Electron capture from hydrogen (n = 4) into C⁵⁺ (n = 17)

An electron in ℝ³ has H = −½Δ − 6/r_A − 1/r_B in atomic units, with A and B fixed R apart. In ξ = (r_A+r_B)/R and η = (r_B−r_A)/R, the level 19xπ of CH⁶⁺ has axial angular momentum m = 1, no node in ξ and 17 nodes in η, and 20yπ has one more in η (the names are those of the united atom). How close do their energies E come for 140 ≤ R ≤ 190?

Bounds are rounded outwards (lower ones down, upper ones up). Percentages and the tables' bounds on the gap come from the printed numbers.

A's n = 17 parabolic state with n₁ = 0, n₂ = 15 has E ≈ −0.06228 − 1/R − 255/(4R²) − 4263/R³, and B's n = 4 state with n₂ = 2 has E ≈ −1/32 − 6/R − 72/R² − 432/R³. To order 1/R these uncertified curves meet at 5/(287/9248) = 161, and with all their terms at 158. Their combinations have 15 + 2 = 17 or 18 nodes in η.

With E = −2p²/R², 2r_Ar_B(H−E) is the sum of X = −∂(ξ²−1)∂ + 1/(ξ²−1) + p²(ξ²−1) − 7Rξ on ξ > 1 and Y = −∂(1−η²)∂ + 1/(1−η²) + p²(1−η²) − 5Rη on |η| < 1. Both levels use X's lowest eigenvalue α, with Y's 18th or 19th β. Those never coincide, so 19xπ and 20yπ can't cross. As α + β grows with p and vanishes at a level, the level is above a trial energy exactly when α + β > 0 there. On Laguerre and Legendre series, X and Y are diagonal plus a sum of squares. Dropping the squares beyond a cut gives exact floors under α and β, and zeroing the coefficients beyond it gives ceilings.
At R = 153.8 and p = 29.57, 19xπ has α ≤ −999.2 and β ≤ 998.7, so α + β ≤ −0.5, and 20yπ has α ≥ −999.3 and β ≥ 999.9, so α + β ≥ 0.6. In Y, 874.4(1−η²) − 769.0η crests at η = −0.44 with the value 1043.5, 44.8 above 19xπ's β ≈ 998.7, so the electron has to tunnel from B to A.

At 153.8, cuts at N Laguerre and L Legendre terms give:
N | L | 19xπ | 20yπ | apart by at least | time
3 | 35 | [−0.123, −0.073] | [−0.110, −0.069] | overlap | 20 ms
4 | 38 | [−0.0958, −0.0738] | [−0.0898, −0.0715] | overlap | 20 ms
4 | 41 | [−0.0752, −0.0739] | [−0.0740, −0.0732] | overlap | 30 ms
4 | 45 | [−0.074072, −0.073986] | [−0.073856, −0.073801] | 0.00013 | 30 ms
4 | 49 | [−0.074011, −0.074000] | [−0.073826, −0.073813] | 0.000174 | 30 ms
5 | 49 | [−0.074002, −0.074000] | [−0.073815, −0.073813] | 0.000185 | 30 ms

From 140 to 190 the two trade places. The last column has each one's probability (uncertified) of being on B's side of the crest in Y's potential.
R | 19xπ | 20yπ | gap ≤ | on B
140 | [−0.0788, −0.0787] | [−0.0765, −0.0764] | 0.0024 | 0.94, 0.09
151 | [−0.07482, −0.07481] | [−0.07433, −0.07432] | 0.00050 | 0.91, 0.09
153 | [−0.07421, −0.07420] | [−0.07399, −0.07398] | 0.00023 | 0.70, 0.30
153.8 | [−0.0740011, −0.0740010] | [−0.0738140, −0.0738139] | 0.000188 | 0.40, 0.60
154.5 | [−0.07386, −0.07385] | [−0.07364, −0.07363] | 0.00023 | 0.17, 0.83
156 | [−0.07362, −0.07361] | [−0.07321, −0.07320] | 0.00042 | 0.03, 0.97
190 | [−0.0704, −0.0703] | [−0.0651, −0.0650] | 0.0054 | <0.01, >0.99

A table says nothing between its rows, but the product RE falls as R grows, by the virial theorem. So on a stretch [x, y] the gap is at least (y × 20yπ's floor at y − x × 19xπ's ceiling at x)/y. For instance,
on [177, 190], (177×0.0713 − 190×0.0651)/190 ≥ 0.00132;
on [168.3, 177], (168.3×0.0721 − 177×0.0678)/177 ≥ 0.000756;
on [162.9, 168.3], (162.9×0.0727 − 168.3×0.0699)/168.3 ≥ 0.000467;
on [153.85, 154.12], (153.85×0.073989 − 154.12×0.073737)/154.12 ≥ 0.000122;
on [153.58, 153.85], (153.58×0.074052 − 153.85×0.073803)/153.85 ≥ 0.000119;
on [153.29, 153.58], (153.29×0.074126 − 153.58×0.073864)/153.58 ≥ 0.000122;
on [143.9, 148], (143.9×0.07726 − 148×0.07484)/148 ≥ 0.000279;
on [140, 143.9], (140×0.0787 − 143.9×0.0756)/143.9 ≥ 0.000967.
20 stretches prove a gap of at least 0.000100, 38 stretches (1.9 s) prove 0.000170, and 79 stretches (4.1 s) prove 0.000184. So the least gap is in [0.000184, 0.000188], which fixes it to 2.2%; its top end is 0.60% of hydrogen's n = 4 binding energy.

The slopes of the two series differ by 5/R² + 16.5/R³ − 11492/R⁴ = 0.000195 at R = 154. With that, Landau–Zener theory (no bound) gives even odds of capture in one passage at the radial speed π(0.000188)²/(2 ln 2 × 0.000195) = 0.00041.